He₂³⁺ at a bond length of 1, lowest πg state: finding a lower bound with a short, complete proof

An electron moves around two fixed nuclei on the z axis: A, of charge 2, at z = −0.5, and B, of charge 2, at z = 0.5. Its distances are a from A and b from B. E is the lowest level with angular momentum 1 about the z axis that is odd in z. In atomic units, without the constant Coulomb energy between A and B,
  H = −∇²/2 + V, with V = −2/a − 2/b.
A large variational calculation gives a computed E, which guides the searches but is not used in the proofs. The task is to prove a lower bound without a basis set, and to find an upper bound.

The configurations are |a − b| ≤ 1 ≤ a + b. Let c = (a² + b² − 1)/(2ab), the cosine of the angle between the directions to A and B. Also z = (a² − b²)/2. The lowest state is unique and has no nodes beyond those that its symmetry forces, so it is χ times a function of a and b that is symmetric in a and b, where χ = (x + iy)z. As ∇²χ = 0, ∇²(χf) = χΔf, where Δf = ∇²f + 2∇χ·∇f/χ. Then
  |∇a|² = 1, |∇b|² = 1, ∇a·∇b = c, Δa = 1/(az) + 6/a, Δb = 6/b − 1/(bz).

The local energy of φ = χ exp(−S) is
  W = Hφ/φ = V + ΔS/2 − |∇S|²/2.
For any state ψ of this form, integration by parts gives ⟨ψ|H − W|ψ⟩ = ∫|∇ψ − ψ∇φ/φ|²/2 ≥ 0, so E ≥ inf W (Barta's inequality). Here S must be finite inside the region. It may have cusps, but no kink across a surface, which would add a delta function to W. To be checked by hand, the proof must be short, so allow at most 20 terms in the numerator of W minus a constant, as one fraction in a and b. Limits are for ε → 0⁺. Proved bounds are rounded outwards, the window comes from the printed bounds, and its percentage is rounded up.

A beam search adds simple terms to S one at a time, within that limit, with constants sized from the variational calculation. At each step it keeps up to three forms of S, judged by their gap to the computed E and the length of the numerator, and in all it tries only a few. The steps below retrace the winning form, and show in hindsight that all but the last fall short of the final bound. Each new term is compared with others that are picked afterwards, from those that do clearly worse, or from the best few of those that are too long for the search.

Start with S = α(a + b), for which
  W = α/(2az) − α/(2bz) + (3α − 2)/a + (3α − 2)/b − α² − α²c.
A search over simple configurations finds a few that bound inf W from above.
  At a = 1 + ε, b = ε (at B), εW tends to C₁ = 2α − 2, which must not be negative.
  At a = 1/ε + 1, b = 1/ε (far away, on the axis, on the side of B), W tends to W₁ = −2α².
So inf W ≤ W₁ + 2C₁ = −2α² + 4α − 4 = −2 − 2(α − 1)². Whatever the coefficients, that is at most −2.

Some candidates for a term βf, with all the coefficients optimized (computed):
  f | terms in the numerator | best β | inf W
  ln(a + b) | 15 | 0.35 | −0.96
  (a − b)² | 16 | −0.056 | −1.58
  a²/(1 + a) + b²/(1 + b) | 58 | −0.98 | −0.98
The winning form has f = ln(a + b), for which Δf = −(1 − 5a² − 10ab − 5b²)/(ab(a + b)²), so that S = α(a + b) + β ln(a + b).
The optimum has α ≈ 0.648 and β ≈ 0.352, and gives inf W ≈ −0.956. To leave room to round the coefficients, aim for E ≥ −0.96.

Round the coefficients to fractions one at a time, optimizing the rest again. Repeat with larger denominators, and keep the shortest proof found. With S = 13(a + b)/20 + 7 ln(a + b)/20,
  ∂S/∂a = 13/20 + 7/(20(a + b)) = (7 + 13a + 13b)/(20(a + b))
  ∂S/∂b = 13/20 + 7/(20(a + b)) = (7 + 13a + 13b)/(20(a + b))
  ΔS = 13/(20az) − 13/(20bz) + 39/(10a) + 39/(10b) + 7/(20az(a + b)) − 7/(20bz(a + b)) + 21/(10a(a + b)) + 21/(10b(a + b)) − 7(1 + c)/(10(a + b)²)
Multiply W + 0.96 by D = 800ab(a + b)², which is positive, one part at a time:
  D(V + 0.96) = −1600a³ − 4800a²b − 4800ab² − 1600b³ + 768a³b + 1536a²b² + 768ab³
  DΔS/2 = −140 − 520a − 520b + 700a² + 1400ab + 700b² + 1560a³ + 4680a²b + 4680ab² + 1560b³
  D|∇S|²/2 = ab(7 + 13a + 13b)² + (7 + 13a + 13b)²(−1 + a² + b²) + ab(7 + 13a + 13b)²
    = −49 − 182a − 182b − 120a² − 240ab − 120b² + 182a³ + 546a²b + 546ab² + 182b³ + 169a⁴ + 676a³b + 1014a²b² + 676ab³ + 169b⁴
  N = D(W + 0.96) = −91 − 338a − 338b + 820a² + 1640ab + 820b² − 222a³ − 666a²b − 666ab² − 222b³ − 169a⁴ + 92a³b + 522a²b² + 92ab³ − 169b⁴
Using the symmetry, put a = 1/2 + v/2 + w and b = 1/2 − v/2 + w, with 0 ≤ v ≤ 1 and w ≥ 0. Then
  N = 192 + 1456w − 192v² + 1168w² − 768v²w − 1040w³ − 768v²w² + 368w⁴ = 40w²(5 − 3w)² + 150w(2 − v²w)² + 24(1 − v²)(8 + 32w + 7w²) + 150w³(1 − v⁴) + 88w + 10w³ + 8w⁴
In the final forms, every term is a product of squares and of factors that are nonnegative in the allowed ranges, so W ≥ −0.96 everywhere, and E ≥ −0.96.

For an upper bound, try ψ = χP exp(−S), with S = α(a + b) and P a polynomial. With the parameters optimized (computed), a constant polynomial gives −0.9062. Add up to three more terms, one at a time, for as long as each closes at least 5% of the gap to the computed E and leaves the working short.
For the first of them, eight candidates are tried. The best, and a few of those that do clearly worse, would give:
  a + b: −0.9062
  a² + b²: −0.9067
  a⁴ + b⁴: −0.9064
  ab: −0.9066
Keep a² + b².
The other seven are tried for the next term, and are listed in the same way:
  a + b: −0.90672
  a⁴ + b⁴: −0.90673
  ab: −0.90675
  (a − b)⁴: −0.90674
  a³ + b³: −0.90672
Keep ab.
The other six are tried for the next term, and are listed in the same way:
  a⁴ + b⁴: −0.9067
  (a − b)⁴: −0.9067
  a + b: −0.9068
Keep a + b.

Take S = 13(a + b)/16 and P = 100 + 6(a² + b²) − 5ab + a + b. By the variational principle E ≤ ⟨WP² + |∇P|²/2⟩/⟨P²⟩, where ⟨X⟩ is the mean of X with weight |χ|² exp(−2S). Here
  W = V + ΔS/2 − |∇S|²/2 = 13/(32az) − 13/(32bz) + 7/(16a) + 7/(16b) − 169(1 + c)/256
  P² = 10000 + 200a + 200b + 1201a² − 998ab + 1201b² + 12a³ + 2a²b + 2ab² + 12b³ + 36a⁴ − 60a³b + 97a²b² − 60ab³ + 36b⁴
  |∇P|²/2 = 1 + 7a + 7b + c + 169a²/2 − 120ab + 7ac + 169b²/2 + 7bc − 60a²c + 169abc − 60b²c
Put a = 0.5(λ + μ) and b = 0.5(λ − μ). The volume element times |χ|² is proportional to λ²μ²(1 − μ²)(λ² − 1)(λ² − μ²), with μ from −1 to 1 and λ from 1 to ∞. Every integrand is then a polynomial times exp(−kλ), and the integrals Aₙ of λⁿ exp(−kλ) obey Aₙ = A₀ + nAₙ₋₁/k.
With the exact means, ⟨P²⟩ ≈ 22145 and ⟨WP² + |∇P|²/2⟩ ≈ −20080, which proves E ≤ −0.9067.

Together, −0.96 ≤ E ≤ −0.9067, a window of 0.0533. The continuum for this symmetry starts at 0, so the state is bound, and the window is at most 5.9% of its binding energy.